The saturation field of the Hubbard model on the kagome bilayer

Spin-½ electrons move on an infinite two-dimensional lattice with sites A, B, C, D, E and F in each cell. Each cell's bonds, with the far end's cell offset in brackets, are of two types:
  α: A–B, A–C, B–C, D–E, D–F, E–F, B–A(1,0), E–D(1,0), C–A(0,1), F–D(0,1), B–C(1,−1), E–F(1,−1)
  β (between the layers): A–D, B–E, C–F
Each site has five bonds.

  H = −Σ_bonds t T_ij + Σ_sites U d_i,

with T_ij = Σ_σ (c†_iσ c_jσ + h.c.), n_i = n_i↑ + n_i↓ and d_i = n_i↑ n_i↓. Here t = 1 and U = 16. There is n = 1 electron per site. A field adds −ω times the total Sᶻ. What is the least ω = ω_c at which the state with all spins up is a ground state?

Bounds are rounded outwards (lower ones down, upper ones up), and Lanczos's values of Δ up. Percentages come from the printed bounds.

A lower bound on ω_c. The polarized state cannot hop, and is an eigenstate of H with energy 0 per site. If one flipped spin changes H by Δ, a dilute gas of them wins for ω < −Δ. Apply −S⁻_A − 2 S⁻_B + 3 S⁻_C + S⁻_D + 2 S⁻_E − 3 S⁻_F, summed over the cells R with phase exp(ik·R) at k = (0, 0). Lanczos's recursion from this state has the diagonal elements 0, 16, 16, 16, 16 and squared couplings 16, 19.5, 218/13, ≈11.895. Numbers marked ≈ are rounded from exact fractions, which the later steps use. Two vectors give Δ = 8 − √(64 + 16) ≤ −0.9442, and further ones −1.0086, −1.0129 and −1.0130.
A larger basis has every configuration, up to translation, that H reaches in a few steps from a flip within one site. At k = (0, 0) the proved bounds are:
steps | configurations | ω_c is at least
1 | 36 | 0.9513
2 | 108 | 1.0100
3 | 240 | 1.0129
4 | 432 | 1.0131
Going on to 672 configurations adds nothing at this precision.
The flip can also fall apart. A hole at k = (0, 0) changes H by at most −3.0000, and a distant down electron at k = (0, 0) by at most 11.0000, which together prove nothing.

An upper bound. Spread the terms of one cell of H − ωSᶻ − μ Σ n_i over equivalent places in a cluster operator h, or in several (I, II, …). The whole is then a positive sum of symmetric copies of these, so if all spins up is lowest in each, it is an exact ground state. The table has the least ω for which this was proved, with each type of term's total shared equally and with the shares optimized. In equal sharing, each of several clusters counts once for every symmetric copy that it has per cell. All sites are equivalent. Sites are named by position, so B10 is site B of cell (1,0).
row | sites | bonds | equal weights | optimized | excess over 1.0131 | seconds
(a) | A00 D00; A00 B00 | 1β; 1α | 4.807 | 4.807 | 374% | <0.1
(b) | A00 B00 D00 | 1α 1β | 6.559 | 3.748 | 270% | 0.1
(c) | A00 B00 D00 E00 | 2α 2β | 3.629 | 3.629 | 258% | <0.1
(d) | A00 B00 C00 D00 | 3α 1β | 2.862 | 1.946 | 92% | 0.2
(e) | A00 B00 C00 D00 E00 | 4α 2β | 2.464 | 1.797 | 77% | 0.4
(f) | A01 B01 C01 E01 C10 | 4α 1β | 3.581 | 1.775 | 75% | 0.4
(g) | A00 B00 C00 D00 E00 F00 | 6α 3β | 1.721 | 1.721 | 70% | 0.5
(h) | A01 B01 C01 E01 C10 A11 | 6α 1β | 3.550 | 1.498 | 48% | 0.6
(i) | A00 B00 C00 D00 E00 F00 A01 | 7α 3β | 2.146 | 1.578 | 56% | 3
(j) | A01 B01 C01 D01 E01 C10 A11 | 7α 2β | 2.800 | 1.426 | 41% | 2

Row (a), with sites numbered from 1 as listed, has bonds β 12 in I and α 12 in II. At ω = 4.81 and μ = 2.6, take
  h on I = −3 T_12 + 19.2(d_1 + d_2)/2 − 3.121(n_1 + n_2)/2 − 5.772(Sᶻ_1 + Sᶻ_2)/2.
  h on II = −12 T_12 + 76.8(d_1 + d_2)/2 − 12.479(n_1 + n_2)/2 − 23.088(Sᶻ_1 + Sᶻ_2)/2.
All spins up has −6.007 and −24.023. With Sᶻ lower by ½, 1, 3/2, … the lowest levels exceed that by about 0.004, 0.002, 2.89, 5.77 on I; 0.01, 0.009, 11.56, 23.09 on II. So ω_c ≤ 4.81. The table's 4.807 has a separate certificate, not shown, with less rounded coefficients.

Row (b) has bonds α 12, β 13. At ω = 3.75 and μ = 8, take
  h = −12 T_12 − 3 T_13 + 71.177 d_1 + 25.503 d_2 − 0.68 d_3 − 35.588 n_1 − 12.752 n_2 + 0.34 n_3 − 11.248 Sᶻ_1 − 10.023 Sᶻ_2 − 1.229 Sᶻ_3.
All spins up has −59.25. The levels exceed that by about 0.003, 0.005, 0.63, 1.62, 20.98, 22.50. So ω_c ≤ 3.75. The table's 3.748 has a separate certificate.

Row (g) has bonds α 12 13 23 45 46 56, β 14 25 36. At ω = 1.73 and μ = 4.872, take
  h = −12(T_12 + T_13 + T_23 + T_45 + T_46 + T_56)/6 − 3(T_14 + T_25 + T_36)/3 + 96(d_1 + d_2 + d_3 + d_4 + d_5 + d_6)/6 − 29.232(n_1 + n_2 + n_3 + n_4 + n_5 + n_6)/6 − 10.38(Sᶻ_1 + Sᶻ_2 + Sᶻ_3 + Sᶻ_4 + Sᶻ_5 + Sᶻ_6)/6.
All spins up has −34.422. The levels exceed that by about 2.74, 0.01, 1.18, 0.29, 1.47, 1.91, 3.20, 3.75, 6.37, 6.93, 11.39, 10.38. So ω_c ≤ 1.73. The table's 1.721 has a separate certificate.

Row (h) has bonds α 12 13 23 25 26 56, β 24. At ω = 1.5 and μ = 6.604, take
  h = −9.929(T_12 + T_23 + T_25 + T_26)/4 − 2.071(T_13 + T_56)/2 − 3 T_24 + 24.504(d_1 + d_3 + d_5 + d_6)/4 + 67.257 d_2 + 4.239 d_4 − 6.361(n_1 + n_3 + n_5 + n_6)/4 − 31.785 n_2 − 1.478 n_4 − 3.972(Sᶻ_1 + Sᶻ_3 + Sᶻ_5 + Sᶻ_6)/4 − 3.862 Sᶻ_2 − 1.166 Sᶻ_4.
All spins up has −44.124. The levels exceed that by about 1.05, 0.003, 0.47, 0.03, 0.26, 0.49, 1.22, 1.74, 2.96, 3.04, 9.06, 9.00. So ω_c ≤ 1.5. The table's 1.498 has a separate certificate.

Row (j) is best, and equal weights reach only 1.721. Result: 1.0131 ≤ ω_c ≤ 1.426. So no larger complex can lie more than 0.4129 per flip below the best of the trial states. The upper bound comes from row (j), by a separate certificate that is not shown.